Ising model on the stacked triangular lattice, with J₁, J₂, J₃ and Y

The infinite stacked triangular lattice consists of the integer points (x, y, z), with metric R² = x² + xy + y² + 2z². Each site has a spin σ = ±1, and H = Σ J σᵢσⱼ + Σ Y σᵢσⱼσₖσₗ, counting each pair once, with couplings labelled by symmetry class. Y acts on every image of the rhombus (0,0,0), (1,0,0), (0,1,0), (1,1,0) (3 per site).

class | R² | example | pairs per site
1 | 1 | (0,0,0) to (1,0,0) | 3
2 | 2 | (0,0,0) to (0,0,1) | 1
3 | 3 | (0,0,0) to (1,0,1), Δz = ±1 | 6

Bound the ground-state energy per site, E₀, for (J₁, J₂, J₃, Y) = (5, 4, 2, 2), (3, 2, 1, 1), (5, −4, −3, 2) and (4, 1, −1, 1).

With spatial averages C = ⟨σᵢσⱼ⟩ and U = ⟨σᵢσⱼσₖσₗ⟩, the energy per site is E = 3J₁C₁ + J₂C₂ + 6J₃C₃ + 3YU. An inequality that holds in every state of a small cluster can be averaged over all the cluster's symmetry images. That makes it a linear constraint on these moments in any configuration, periodic or not. Below, a, b, c, … are the values on a cluster's sites, in order, and brackets give the classes of their pairs. Each step adds a constraint that the last optimum violates, and minimizes E again. The steps were picked from a wider search, with the final certificate known.

For (5, 4, 2, 2), E = 15C₁ + 4C₂ + 12C₃ + 6U. Term by term, E ≥ −37 at the moments (C₁, C₂, C₃, U) = (−1, −1, −1, −1).
On the triangle a (0,0,0), b (0,1,0), c (1,0,1) [ab in class 1; ac, bc in 3], ⟨(a+b+c)²⟩ = 3 + 2C₁ + 4C₃ ≥ 1, as the sum is odd, so L₁ = 1 + C₁ + 2C₃ ≥ 0. It was −2 at the last optimum; now linear programming gives E ≥ −25 at (−1, −1, 0, −1).
On the equilateral triangle a (0,0,0), b (1,0,0), c (0,1,0) [all pairs in class 1], (a+b+c)² ≥ 1 gives L₂ = 1 + 3C₁ ≥ 0. It was −2; now E ≥ −19 at (−1/3, −1, −1/3, −1).
On (0,0,0), (1,0,0), (0,0,1) [ab in 1; ac in 2; bc in 3], (a+b+c)² ≥ 1 gives L₃ = 1 + C₁ + C₂ + C₃ ≥ 0. It was −2/3; now E ≥ −49/3 at (−1/3, −1/3, −1/3, −1).
On the rhombus a (0,0,0), b (1,0,0), c (0,1,0), d (1,1,0), add these lines, whose means follow the arrows:
  ab + ac + bd + cd → 4C₁
  2abcd → 2U
Over 2⁴ states the least sum is −2, so L₄ = 1 + 2C₁ + U ≥ 0. It was −2/3; now E ≥ −14 at (0, −1/2, −1/2, −1).
On a (0,0,0), b (1,0,0), c (0,1,0), d (0,0,1), e (1,0,1) [ab, ac, bc, de in 1; ad, be in 2; ae, bd, cd, ce in 3], ⟨(a+b+c+d+e)²⟩ = 5 + 8C₁ + 4C₂ + 8C₃ ≥ 1, so L₅ = 1 + 2C₁ + C₂ + 2C₃ ≥ 0. It was −1/2; now E ≥ −12 at (0, 0, −1/2, −1).
On a (0,0,0), b (1,0,0), c (0,1,0), d (1,1,0), e (1,0,1), add:
  ac + cd − (ab + bd) − 2bc → −2C₁
  −2be → −2C₂
  2(ae + ce + de) → 6C₃
  2abcd → 2U
Over 2⁵ states the least sum is −4, so L₆ = 2 − C₁ − C₂ + 3C₃ + U ≥ 0. It was −1/2; now E ≥ −58/5 at (0, −1/5, −2/5, −1).
On a (0,0,0), b (1,0,0), c (0,1,0), d (1,1,0), e (1,0,1), f (0,1,1), add:
  4ef + ab + ac + bd + cd → 8C₁
  2(be + cf) → 4C₂
  2(ae + af + bf + ce + de + df) → 12C₃
  2abcd → 2U
Over 2⁶ states the least sum is −6, so L₇ = 3 + 4C₁ + 2C₂ + 6C₃ + U ≥ 0. It was −4/5; now E ≥ −10 at (0, −1, 0, −1).
The certificate is E + 10 = (7/2)L₄ + 2L₇ + (1/2)(1 + U), in which no term is negative. From above, a search of periodic cells suggests σ = −1 only at (0,0,0), (1,0,0), (1,1,0), (0,1,1), with periods (2,0,0), (0,2,0), (0,0,2) (8-site cell). Per cell 12 of 24, 8 of 8 and 24 of 48 pairs are antiparallel, which matches the optimum, so E₀ = −10.
Relative to the ordering energy (a uniformly random configuration’s energy minus this one’s), 10, the gap went 270%, 150%, 90%, 63%, 40%, 20%, 16%, 0, and dropping one constraint reopens it to 23% (L₄) or 16% (L₇). For general couplings the multipliers are (3J₁ − 2J₂)/2 on L₄, 3J₂ − 6J₃ on L₅, 3J₃ − J₂ on L₇ and (4J₂ + 6Y − 3J₁ − 6J₃)/2 on (1 + U). Varying J₃ alone, the proof holds for 4/3 ≤ J₃ ≤ 2.

For (3, 2, 1, 1), E = 9C₁ + 2C₂ + 6C₃ + 3U. With L₁ to L₇, E ≥ −16/3 at (−1/3, 1/3, −1/3, −1/3).
The certificate is E + 16/3 = (1/3)L₁ + (7/3)L₄ + (2/3)L₅ + (2/3)L₇. Take σ = −1 only where 2x − 2y + 3z ≡ 0, 1, 4 mod 6 (6-site cell). Per cell 12 of 18, 2 of 6 and 24 of 36 pairs are antiparallel, which matches the optimum, so E₀ = −16/3.
Relative to the ordering energy, 16/3, dropping one constraint reopens the gap to 25% (L₄) or 8.8% (L₇). Dropping just L₁ or L₅ costs nothing. For general couplings the multipliers are (3J₁ − 4J₂ + 6J₃ − 6Y)/3 on L₁, (3J₁ − J₂ − 3J₃ + 3Y)/3 on L₄, (6J₁ + J₂ − 6J₃ − 12Y)/3 on L₅ and (J₂ + 3J₃ + 6Y − 3J₁)/3 on L₇. Varying J₂ alone, the proof holds for 0 ≤ J₂ ≤ 9/4. Below 0 the structure is beaten by σ = −1 only where x − y ≡ 0 mod 3 (3-site cell), with moments (−1/3, 1, −1/3, −1/3). Above 9/4 it is beaten by σ = −1 only at (0,0,0), (1,0,0), (1,1,0), (0,1,1), with periods (2,0,0), (0,2,0), (0,0,2) (8-site cell), with moments (0, −1, 0, −1).

For (5, −4, −3, 2), E = 15C₁ − 4C₂ − 18C₃ + 6U. With L₁ to L₇, E ≥ −29 at (−1/3, 1, 1, −1/3).
On the sites of L₁, (a+b−c)² ≥ 1 gives L₈ = 1 + C₁ − 2C₃ ≥ 0. It was −4/3; now E ≥ −19 at (0, 1, 1/2, −1).
On the sites of L₃, (a+b−c)² ≥ 1 gives L₉ = 1 + C₁ − C₂ − C₃ ≥ 0. It was −1/2; now E ≥ −17 at (0, 1/2, 1/2, −1).
On the sites of L₅, ⟨(a+b+c−d−e)²⟩ = 5 + 8C₁ − 4C₂ − 8C₃ ≥ 1, so L₁₀ = 1 + 2C₁ − C₂ − 2C₃ ≥ 0. It was −1/2; now E ≥ −15 at (0, 0, 1/2, −1).
On the sites of L₇, add:
  4ef + ab + ac + bd + cd → 8C₁
  −2(be + cf) → −4C₂
  −2(ae + af + bf + ce + de + df) → −12C₃
  2abcd → 2U
Over 2⁶ states the least sum is −6, so L₁₁ = 3 + 4C₁ − 2C₂ − 6C₃ + U ≥ 0. It was −1; now E ≥ −13 at (0, −1/2, 1/2, −1).
On the sites of L₇, add:
  2ef + ab + ac + bd + cd − 2bc → 4C₁
  −2(ae + af + bf + ce + de + df) → −12C₃
  2abcd → 2U
Over 2⁶ states the least sum is −6, so L₁₂ = 3 + 2C₁ − 6C₃ + U ≥ 0. It was −1; now E ≥ −12 at (0, 0, 1/3, −1).
The certificate is E + 12 = (5/2)L₄ + 2L₁₁ + L₁₂ + (1/2)(1 + U). Take σ = +1 only at (0,0,0), with periods (1,0,1), (1,0,−1), (0,2,0) (4-site cell). Per cell 6 of 12, 2 of 4 and 8 of 24 pairs are antiparallel, which matches the optimum, so E₀ = −12.
Relative to the ordering energy, 12, the gap went 142%, 58%, 42%, 25%, 8.3%, 0, and dropping one constraint reopens it to 14% (L₄), 11% (L₁₁) or 8.3% (L₁₂). The simpler choice of σ = −1 only where x − y − z ≡ 0 mod 3 (3-site cell) has moments (−1/3, −1/3, 1/3, −1/3), so the certificate's nonzero term is 1 + U = 2/3, and it lies (1/2)·(2/3) = 1/3 above the lower bound.

For (4, 1, −1, 1), E = 12C₁ + C₂ − 6C₃ + 3U. With L₁ to L₁₂, E ≥ −8 at (−1/3, −1, 1/3, −1/3).
The certificate is E + 8 = 2L₂ + 2L₄ + L₁₂ + (1 + C₂). Take σ = −1 only where 2x − 2y + 3z ≡ 0, 1, 2 mod 6 (6-site cell). Per cell 12 of 18, 6 of 6 and 12 of 36 pairs are antiparallel, which matches the optimum, so E₀ = −8.
Relative to the ordering energy, 8, dropping one constraint reopens the gap to 14% (L₄). Dropping just L₂ or L₁₂ costs nothing. As U = −1/3 − (2/3)L₂ + L₄, any configuration within ε of E₀ has −1/3 − (1/3)ε ≤ U ≤ −1/3 + (1/2)ε.

The searches whose results were kept took 2 s.